Certified correlations of a spin-½ Heisenberg strip with three sites, one triangle and four squares per cell

Each cell n ∈ ℤ has spins aₙ, bₙ and cₙ of length ½ (ħ = 1), and

H = Σₙ [aₙ·bₙ + aₙ·cₙ + 0.75 (aₙ·bₙ₊₁ + bₙ·bₙ₊₁) + bₙ·cₙ₊₁ + cₙ·cₙ₊₁ + cₙ·aₙ₊₂].

Bound the mean of O = bₙ·cₙ₊₁, averaged over n, in every ground state, and then other correlations.

Bounds are rounded outwards (lower ones down, upper ones up). Widths come from the printed bounds.

The spectrum of O runs from −0.75 to 0.25. A matrix-product state of bond dimension χ = 48 has energy at most U = −1.8087 per cell. A ground state of H is a trial state for H + tΣₙO, so if that operator's energy is at least L(t), then t⟨O⟩ ≥ L(t) − U.

For t = 2, that operator is the sum of the translates of

K = a₂·b₂ + 0.9 a₂·c₂ + 0.1 a₃·c₃ + 0.75 a₂·b₃ − 0.2 b₁·b₂ + 0.95 b₂·b₃ + 2.2 b₁·c₂ + 0.8 b₂·c₃ + 0.2 c₁·c₂ + 0.8 c₂·c₃ + c₂·a₄.

The lowest sectors of K begin at −3.057 for total spin ½, −3.044 for 3/2 and −2.932 for 5/2. So ⟨O⟩ ≥ (−3.057 + 1.8087)/2 ≥ −0.625.

For t = −1, take

K = 0.7 a₂·b₂ + 0.3 a₃·b₃ + 0.8 a₂·c₂ + 0.2 a₃·c₃ + 0.75 a₂·b₃ + 0.1 b₁·b₂ + 0.65 b₂·b₃ + 0.5 c₁·c₂ + 0.5 c₂·c₃ + 0.3 c₁·a₃ + 0.7 c₂·a₄.

The lowest sectors of K begin at −1.710 for total spin ½, −1.7241 for 3/2 and −1.366 for 5/2. So ⟨O⟩ ≤ (−1.725 + 1.8087)/(−1) ≤ −0.083.

Averaged over translations, any state's density matrix on the consecutive sites b₁, c₁, a₂, b₂, c₂, a₃, b₃, c₃, a₄, b₄, c₄ (written b₁…c₄) has equal marginals on its first and last eight spins. Minimizing the energy over all such matrices, at round values of t picked with hindsight from the optimization below, gives:

t | L(t) | ⟨O⟩
−2 | −1.683 | ≤ −0.062
−1 | −1.629 | ≤ −0.179
−0.5 | −1.743 | ≤ −0.131
0.5 | −2.079 | ≥ −0.541
1 | −2.296 | ≥ −0.488
2 | −2.807 | ≥ −0.500

With t optimized for each side, and shown rounded, the interval closes as follows. Each row rests on separate certificates, which are not printed. At infinite t, H drops out, which leaves a bound on O alone, such as an end of its spectrum. Widths are fractions of the operator's spectral range.

best cluster tried of each length, by L(0) | L(0) | best t (lower, upper) | ⟨O⟩ | width | time
a₁…a₃ | −2.159 | ∞, −1.355 | −0.75 to 0.008 | 76% | 0.1 s
b₁…c₃ | −2.088 | ∞, −1.05 | −0.75 to −0.009 | 74% | 0.2 s
b₁…a₄ | −1.910 | 1.12, −0.964 | −0.513 to −0.159 | 35% | 0.2 s
a₁…a₄ | −1.899 | 1.33, −0.998 | −0.490 to −0.177 | 31% | 0.7 s
b₁…c₄ | −1.892 | 1.224, −1.034 | −0.484 to −0.180 | 30% | 3 s

Without any U, b₁…c₄ allows −0.75 to 0.25; with U = −1.24999 (χ = 1), −0.703 to 0.216; with U = −1.503 (χ = 2), −0.635 to 0.050; with U = −1.714 (χ = 4), −0.546 to −0.102; with U = −1.785 (χ = 8), −0.502 to −0.158.

The same method bounds other means. The last two columns, from the density matrix that gives L(0) and from the trial state, are uncertified.

operator | spectral range | proved on b₁…c₄ | width | at L(0) | trial state
aₙ·bₙ | 1 | −0.632 to −0.228 | 40% | −0.477 | −0.437
aₙ·cₙ | 1 | −0.529 to −0.172 | 36% | −0.359 | −0.356
aₙ·bₙ₊₁ | 1 | −0.051 to 0.248 | 30% | 0.195 | 0.159
bₙ·bₙ₊₁ | 1 | −0.435 to −0.082 | 35% | −0.288 | −0.277
bₙ·cₙ₊₁ | 1 | −0.484 to −0.180 | 30% | −0.335 | −0.335
cₙ·cₙ₊₁ | 1 | −0.413 to −0.145 | 27% | −0.308 | −0.288
cₙ·aₙ₊₂ | 1 | −0.518 to −0.165 | 35% | −0.344 | −0.304
bₙ·cₙ | 1 | 0.136 to 0.25 | 11% | 0.226 | 0.227
cₙ·aₙ₊₁ | 1 | 0.066 to 0.247 | 18% | 0.192 | 0.192

The sign of ⟨aₙ·bₙ₊₁⟩ stays open.